Which solvable potential comes closest to a Cornell potential with a softened coupling for charmonium?

In the continuum in three dimensions, H = −0.625∇² + V(r), in GeV and GeV⁻¹, for two quarks of mass 1.6, with V(r) = −0.6(1 − e^(−r))/r + 0.16r. With n radial nodes, bound the levels (n = 0, ℓ = 3), (n = 1, ℓ = 2), (n = 0, ℓ = 6) and (n = 2, ℓ = 3) by pointwise comparison with solvable potentials. Errors, in brackets, are relative to the kinetic energy.

Bounds are rounded outwards (lower ones down, upper ones up). Errors and the gap come from the printed numbers.

Let U be V plus the centrifugal term. If U − W ≥ c everywhere, min–max puts each level above c plus W's level, and U − W ≤ c puts it below. Each c is proved in interval arithmetic, for rounded parameters. Only some of the forms tried are listed. On each side the last is the best, leaving aside any that barely improves on a simpler one. Errors are measured from the middle of the node count's interval.

For n = 0, ℓ = 3, U = −0.6(1 − e^(−r))/r + 0.16r + 7.5/r², and a validated node count gives 1.15052 < E < 1.15053, with a kinetic energy near 0.464.
- The Coulomb form, W = 0.625[s(s − 1)/r² − b/r], has the level 0.625[−b²/(2n + 2s)²]. With s = 4 and b = 6.77: W = 7.5/r² − 4.23125/r and U − W ≥ 1.5255, tightest at r ≈ 4.8. Adding 0.625[−(6.77/8)²] ≈ −0.4476 gives E ≥ 1.077 (16%).
- The Pöschl–Teller form, W = 0.625[α²s(s − 1)/sinh²(αr) − α²b(b + 1) sech²(αr)], has the level 0.625[−α²(b − s − 2n)²] if b > s + 2n. With α = 0.11, s = 3.65 and b = 15.5: W = 0.07314828125/sinh²(0.11r) − 1.934109375 sech²(0.11r) and U − W ≥ 2.20968, tightest at r ≈ 3.6 and 6.5. Adding 0.625[−(0.11·11.85)²] ≈ −1.06195 gives E ≥ 1.1477 (0.61%).
- From below, the search found no gain from moving s away from 4 in the Coulomb form.
- The oscillator form, W = 0.625[s(s − 1)/r² + b²r²], has the level 0.625[b(4n + 2s + 1)]. With s = 4 and b = 0.167: W = 7.5/r² + 0.017430625r² and U − W ≤ 0.246, tightest at r ≈ 5.2. Adding 0.625[0.167·9] ≈ 0.9394 gives E ≤ 1.186 (7.6%).
- The trigonometric Rosen–Morse form, W = 0.625[s(s − 1)α²/sin²(αr) − bα cot(αr)], has the level 0.625[−b²/(2n + 2s)² + α²(n + s)²] inside a wall at π/α. With α = 0.2, s = 4.9 and b = 6.65: W = 0.47775/sin²(0.2r) − 0.83125 cot(0.2r) and U − W ≤ 0.84191, tightest at r ≈ 3.4 and 6.2. Adding 0.625[0.98² − (6.65/9.8)²] ≈ 0.31246 gives E ≤ 1.1544 (0.84%).
- From above, the search found no gain from moving s away from 4 in the oscillator form.
The gap is 1.4%. This is how far the two best curves lie from U:
r | 2.6 | 3.7 | 5 | 6.4 | 8
probability inside r | 2% | 15% | 50% | 84% | 98%
Pöschl–Teller, below | 0.01602 | 0.00007 | 0.00187 | 0.00011 | 0.00803
trigonometric Rosen–Morse, above | 0.01334 | 0.00062 | 0.00208 | 0.00016 | 0.02214

For n = 1, ℓ = 2, U = −0.6(1 − e^(−r))/r + 0.16r + 3.75/r², and a validated node count gives 1.2959 < E < 1.2960, with a kinetic energy near 0.510.
- Coulomb, with s = 3 and b = 6.76: W = 3.75/r² − 4.225/r and U − W ≥ 1.5242, tightest at r ≈ 4.8. Adding 0.625[−(6.76/8)²] ≈ −0.4463 gives E ≥ 1.077 (43%).
- Pöschl–Teller, with α = 0.12, s = 2.74 and b = 14.2: W = 0.0429084/sinh²(0.12r) − 1.94256 sech²(0.12r) and U − W ≥ 2.0912, tightest at r ≈ 7.2. Adding 0.625[−(0.12·9.46)²] ≈ −0.8054 gives E ≥ 1.285 (2.1%).
- Oscillator, with s = 3 and b = 0.153: W = 3.75/r² + 0.014630625r² and U − W ≤ 0.3336, tightest at r ≈ 6.0. Adding 0.625[0.153·11] ≈ 1.0519 gives E ≤ 1.386 (18%).
- Trigonometric Rosen–Morse, with α = 0.21, s = 3.88 and b = 5.84: W = 0.3079944/sin²(0.21r) − 0.7665 cot(0.21r) and U − W ≤ 0.8773, tightest at r ≈ 2.5 and 7.0. Adding 0.625[1.0248² − (5.84/9.76)²] ≈ 0.4326 gives E ≤ 1.310 (2.8%).

For n = 0, ℓ = 6, U = −0.6(1 − e^(−r))/r + 0.16r + 26.25/r², and a validated node count gives 1.71917 < E < 1.71918, with a kinetic energy near 0.629.
- Coulomb, with s = 7 and b = 13.9: W = 26.25/r² − 8.6875/r and U − W ≥ 2.2751, tightest at r ≈ 7.1. Adding 0.625[−(13.9/14)²] ≈ −0.616103 gives E ≥ 1.658 (9.7%).
- Pöschl–Teller, with α = 0.074, s = 6.49 and b = 27.7: W = 0.12194401725/sinh²(0.074r) − 2.720853275 sech²(0.074r) and U − W ≥ 3.25773, tightest at r ≈ 5.8 and 8.5. Adding 0.625[−(0.074·21.21)²] ≈ −1.53966 gives E ≥ 1.7180 (0.19%).
- Oscillator, with s = 7 and b = 0.136: W = 26.25/r² + 0.01156r² and U − W ≤ 0.47, tightest at r ≈ 7.4. Adding 0.625[0.136·15] ≈ 1.2750 gives E ≤ 1.745 (4.1%).
- Trigonometric Rosen–Morse, with α = 0.13, s = 8.91 and b = 15.4: W = 0.74442493125/sin²(0.13r) − 1.25125 cot(0.13r) and U − W ≤ 1.34954, tightest at r ≈ 9.1. Adding 0.625[1.1583² − (15.4/17.82)²] ≈ 0.371763 gives E ≤ 1.7214 (0.35%).

For n = 2, ℓ = 3, U = −0.6(1 − e^(−r))/r + 0.16r + 7.5/r², and a validated node count gives 1.7954 < E < 1.7955, with a kinetic energy near 0.660.
- Coulomb, with s = 4 and b = 11.3: W = 7.5/r² − 7.0625/r and U − W ≥ 2.0338, tightest at r ≈ 6.4. Adding 0.625[−(11.3/12)²] ≈ −0.5542 gives E ≥ 1.479 (48%).
- Pöschl–Teller, with α = 0.086, s = 3.63 and b = 23.2: W = 0.04413054525/sinh²(0.086r) − 2.5952564 sech²(0.086r) and U − W ≥ 2.9044, tightest at r ≈ 3.1 and 9.7. Adding 0.625[−(0.086·15.57)²] ≈ −1.1206 gives E ≥ 1.783 (1.9%).
- Oscillator, with s = 4 and b = 0.129: W = 7.5/r² + 0.010400625r² and U − W ≤ 0.5396, tightest at r ≈ 8.1. Adding 0.625[0.129·17] ≈ 1.3706 gives E ≤ 1.911 (18%).
- Trigonometric Rosen–Morse, with α = 0.16, s = 5.35 and b = 9.56: W = 0.37236/sin²(0.16r) − 0.956 cot(0.16r) and U − W ≤ 1.2154, tightest at r ≈ 3.2 and 9.6. Adding 0.625[1.176² − (9.56/14.7)²] ≈ 0.6000 gives E ≤ 1.816 (3.1%).

By these comparisons, the step from (n = 0, ℓ = 3) up to (n = 1, ℓ = 2) is between 0.130 and 0.163, which proves their order.